Certified bond orders and charges of 2,2′-bipyrrole in the extended Hubbard model

The molecule is C₈H₈N₂, with the SMILES c1c[nH]c(-c2ccc[nH]2)c1. Its 10 heavy atoms, numbered in that order, have one π orbital each, and the 11 bonds are 1–2–…–9, 1–10, 4–10 and 5–9. The Hamiltonian is H = −t Σ hᵢⱼ + Σ εᵢnᵢ + U Σ nᵢ↑nᵢ↓ + V Σ (nᵢ − zᵢ)(nⱼ − zⱼ), where hᵢⱼ = Σσ (c†ᵢσ cⱼσ + h.c.) hops along a bond. Here t = 1, U = 4 and V = 1 on the bonds, so energies are in units of t. The site energy εᵢ is −3.5 on nitrogens 3 and 9, and 0 elsewhere. The core charge zᵢ is 2 on atoms 3 and 9, and 1 elsewhere.

Consider the lowest state of this finite lattice model with 12 π electrons and total spin S = Sᶻ = 0, or the equal mixture if there are several. We bound its expectation values of 12 local operators X, such as h₁₂, n₃, n₁↑n₁↓ and S₁·S₂. A bond's order is ⟨hᵢⱼ⟩/2.

Bounds are rounded outwards (lower ones down, upper ones up, after a tiny safety margin that can shift even round values). Ratios and percentages come from the printed numbers.

The Hückel levels are −4.120, −3.988, −1.573, −1.378, −1, −0.334, 0.650, 1.273, 1.543 and 1.927, so 12 free electrons close a shell below a gap of 0.984. Atom by atom, the frontier orbitals are (0.19, 0.45, −0.04, −0.32, 0.32, 0.39, −0.19, −0.45, 0.04, −0.39) at −0.334 and (0.10, −0.44, 0.19, −0.34, −0.34, 0.38, 0.10, −0.44, 0.19, 0.38) at 0.650. A Lanczos vector of spin 0 over 44,100 determinants shows that the lowest singlet has ⟨H⟩ ≤ −12.7581, against −11.6918 for the best determinant found, a correlation energy of 1.0663. So that singlet's ⟨X⟩ lies between the least and greatest values over all moments that obey its ceiling on ⟨H⟩, make ⟨A†B⟩ a positive semidefinite matrix, and have ⟨A†Z⟩ = 0 for Z = Σnᵢ − 12 and the total Sᶻ and S⁺. They are also invariant under spin rotations and the symmetry (1↔7, 2↔8, 3↔9, 4↔5, 6↔10). A and B run over 1, cᵢσ, nᵢ, nᵢ↑nᵢ↓, cᵢ↑cᵢ↓ and the spins Sᵢ and the families below, together with adjoints, spin-rotated images and i ↔ j.

level | added | moments | ⟨H⟩ ≥ | room under the ceiling | room/correlation energy | seconds for all X
1 | nᵢ↓cᵢ↑ on the 10 atoms | 250 | −14.5666 | 1.8085 | 170% | 3.2
2 | c†ᵢσ cⱼσ′ and cᵢσ cⱼσ′ on the 11 bonds | 585 | −13.3793 | 0.6212 | 58% | 16
3 | Sᶻᵢcⱼ↑ + S⁻ᵢcⱼ↓ on the 11 bonds; nᵢcⱼ↑ on the 11 bonds; c†ⱼ↓cᵢ↑cᵢ↓ on the 11 bonds | 1880 | −12.9372 | 0.1791 | 17% | 230
4 | stationarity conditions, ⟨[H, A†B]⟩ = 0, true of any eigenstate, for A and B of the form cᵢ↑ or nᵢ↓cᵢ↑ | 1934 | −12.9296 | 0.1715 | 16% | 260

Each end of each interval on ⟨X⟩ has its own verified certificate.

X | free electrons | level 1 | level 2 | level 3 | level 4 | symmetry-averaged trial state
h₁₂ | 1.610 | [−0.01, 1.96] | [0.59, 1.76] | [0.935, 1.609] | [1.041, 1.498] | 1.359
h₁,₁₀ | 1.112 | [−0.10, 1.92] | [0.42, 1.67] | [0.654, 1.398] | [0.754, 1.304] | 1.010
h₂₃ | 0.640 | [−0.21, 1.60] | [0.28, 1.27] | [0.501, 1.043] | [0.640, 0.913] | 0.791
h₃₄ | 0.600 | [−0.25, 1.59] | [0.27, 1.25] | [0.481, 1.027] | [0.597, 0.896] | 0.772
h₄₅ | 0.902 | [−0.91, 1.96] | [−0.14, 1.63] | [0.271, 1.248] | [0.369, 1.120] | 0.653
h₁₂ − h₄₅ | 0.708 | [−1.51, 2.42] | [−0.73, 1.56] | [−0.132, 1.160] | [0.036, 1.021] | 0.706
n₁ | 1.080 | [0.50, 1.61] | [0.73, 1.38] | [0.877, 1.211] | [0.983, 1.101] | 1.044
n₃ | 1.863 | [1.13, 2.00] | [1.39, 1.94] | [1.566, 1.864] | [1.657, 1.799] | 1.734
n₁↑n₁↓ | 0.292 | [−0.01, 0.65] | [0.01, 0.42] | [0.069, 0.289] | [0.126, 0.219] | 0.170
n₃↑n₃↓ | 0.867 | [0.19, 1.00] | [0.41, 0.94] | [0.583, 0.867] | [0.667, 0.807] | 0.743
S₁·S₂ | −0.243 | [−0.72, 0.72] | [−0.60, −0.02] | [−0.506, −0.200] | [−0.456, −0.229] | −0.376
S₃·S₄ | −0.034 | [−0.57, 0.57] | [−0.28, 0.06] | [−0.156, 0.002] | [−0.125, −0.010] | −0.067

Level 3 proves that the interaction lowers ⟨n₁↑n₁↓⟩. Level 4 proves that bond 1–2 has a higher order than 4–5. No level proves that the interaction lowers ⟨S₁·S₂⟩ or that atom 1 has a negative π charge, as in the trial state. Subtracting level 4's intervals of h₁₂ and h₄₅ would give [−0.079, 1.129], 1.23 times as wide as bounding the difference itself. Stationarity narrows the intervals by 23% for h₄₅ up to 65% for n₁.

A worse trial state raises the ceiling. At level 3 the interval for h₄₅ then grows like this:

ceiling raised by | room | interval | width/√room
0 | 0.1791 | [0.271, 1.248] | 2.3
0.2 | 0.3791 | [0.030, 1.442] | 2.3
0.5 | 0.6791 | [−0.239, 1.629] | 2.3
3 | 3.1791 | [−1.416, 2.001] | 1.9

From the first row to the third, the width goes as the room to the power 0.49, near the ½ expected if the least energy at fixed ⟨X⟩ is quadratic in ⟨X⟩.